Is there a gap in a four-state chain with the moves 01 ↔ 10, 02 ↔ 20, 03 ↔ 30 and 13 ↔ 31?

Each site of an infinite chain has the states |0⟩, |1⟩, |2⟩, |3⟩, and H = Σhᵢ, where hᵢ acts on 2 consecutive sites as P₁ + P₂ + P₃ + P₄, with orthogonal projectors on
P₁: |01⟩ − |10⟩
P₂: |02⟩ − 2|20⟩
P₃: 3|03⟩ − |30⟩
P₄: 2|13⟩ − |31⟩
Bound Δ, the infimum of the positive spectrum over all finite defects and domain walls between zero-energy states.

Lower bounds on the levels εₘ are rounded down.

The moves conserve the counts N(1), N(2) and N(3). Up to period 3, the repeating patterns on which no term acts are 0, 1, 2, 3, 12, 23, 112, 122, 223 and 233.

On 3 sites, h₁+h₂ splits the strings on which it acts into connected classes. Those with the lowest nonzero levels are:
001 010 100 (and 1 more with this spectrum): [[1,−1,0], [−1,2,−1], [0,−1,1]]/2, eigenvalues 0, 1/2, 3/2
002 020 200 (and 3 more with this spectrum): [[1,−2,0], [−2,5,−2], [0,−2,4]]/5, eigenvalues 0, 3/5, 7/5
003 030 300 (and 1 more with this spectrum): [[9,−3,0], [−3,10,−3], [0,−3,1]]/10, eigenvalues 0, 7/10, 13/10
012 102 120: [[5,−5,0], [−5,7,−4], [0,−4,8]]/10, characteristic polynomial x(10x² − 20x + 9), eigenvalues 0, (10 − √10)/10, (10 + √10)/10
013 031 103 130 301 310: [[13,−4,−5,0,0,0], [−4,11,0,0,−3,0], [−5,0,14,−3,0,0], [0,0,−3,9,0,−4], [0,−3,0,0,6,−5], [0,0,0,−4,−5,7]]/10, characteristic polynomial x(x − 2)(100x² − 200x + 87)², eigenvalues 0, (10 − √13)/10 (×2), (10 + √13)/10 (×2), 2
021 201 210: [[2,−4,0], [−4,13,−5], [0,−5,5]]/10, characteristic polynomial x(5x² − 10x + 3), eigenvalues 0, (5 − √10)/5, (5 + √10)/5
023 203 230: [[2,−4,0], [−4,17,−3], [0,−3,1]]/10, characteristic polynomial x(25x² − 50x + 7), eigenvalues 0, (5 − 3√2)/5, (5 + 3√2)/5

Lower bounds. Let εₘ be the least nonzero level of m consecutive terms with open ends. Terms more than 1 apart commute, so their products are ≥ 0, and ‖h‖ ≤ 1. Squaring the block and adding its translates, as Knabe did, then gives Δ ≥ (mεₘ − 1)/(m − 1), which no length below makes positive. A semidefinite program also looks for a γ for which H² − γH splits into positive m-term pieces and positive distant products, so Δ ≥ γ.
m | largest matrix | εₘ ≥ | in the class of | unknowns in the program | γ | seconds
2 | 6 | 0.1514 | 023 | 4 | fails (≈ −0.021) | 0.02
3 | 12 | 0.0619 | 0223 | 53 | fails (≈ −0.0044) | 0.06
4 | 30 | 0.0227 | 02233 | – | not run | 0.08
5 | 90 | 0.00823 | 022233 | – | not run | 0.2
6 | 210 | 0.00463 | 0222333 | – | not run | 1

Upper bounds. H maps a finite defect in such patterns only to other shapes and positions of it, and any positive level among these is at least Δ (z is the Bloch phase per step, tried at ±1). A search of hundreds of defects for low levels gave these examples:
- …000 3 000… only hops, in steps of 1. On it 10H = 10 − 3z − 3z⁻¹. At z = 1 this is 2/5.
- …000 2 000… only hops, in steps of 1. On it 5H = 5 − 2z − 2z⁻¹. At z = 1 this is 1/5.
- …000 1 000… only hops, in steps of 1. On it 2H = 2 − z − z⁻¹. Its rank is 0 at z = 1 but 1 at z = −1. So a band rises continuously from zero, as about 0.50 times the squared change in wave number.

Hence Δ = 0, and no block of any length could give a positive bound.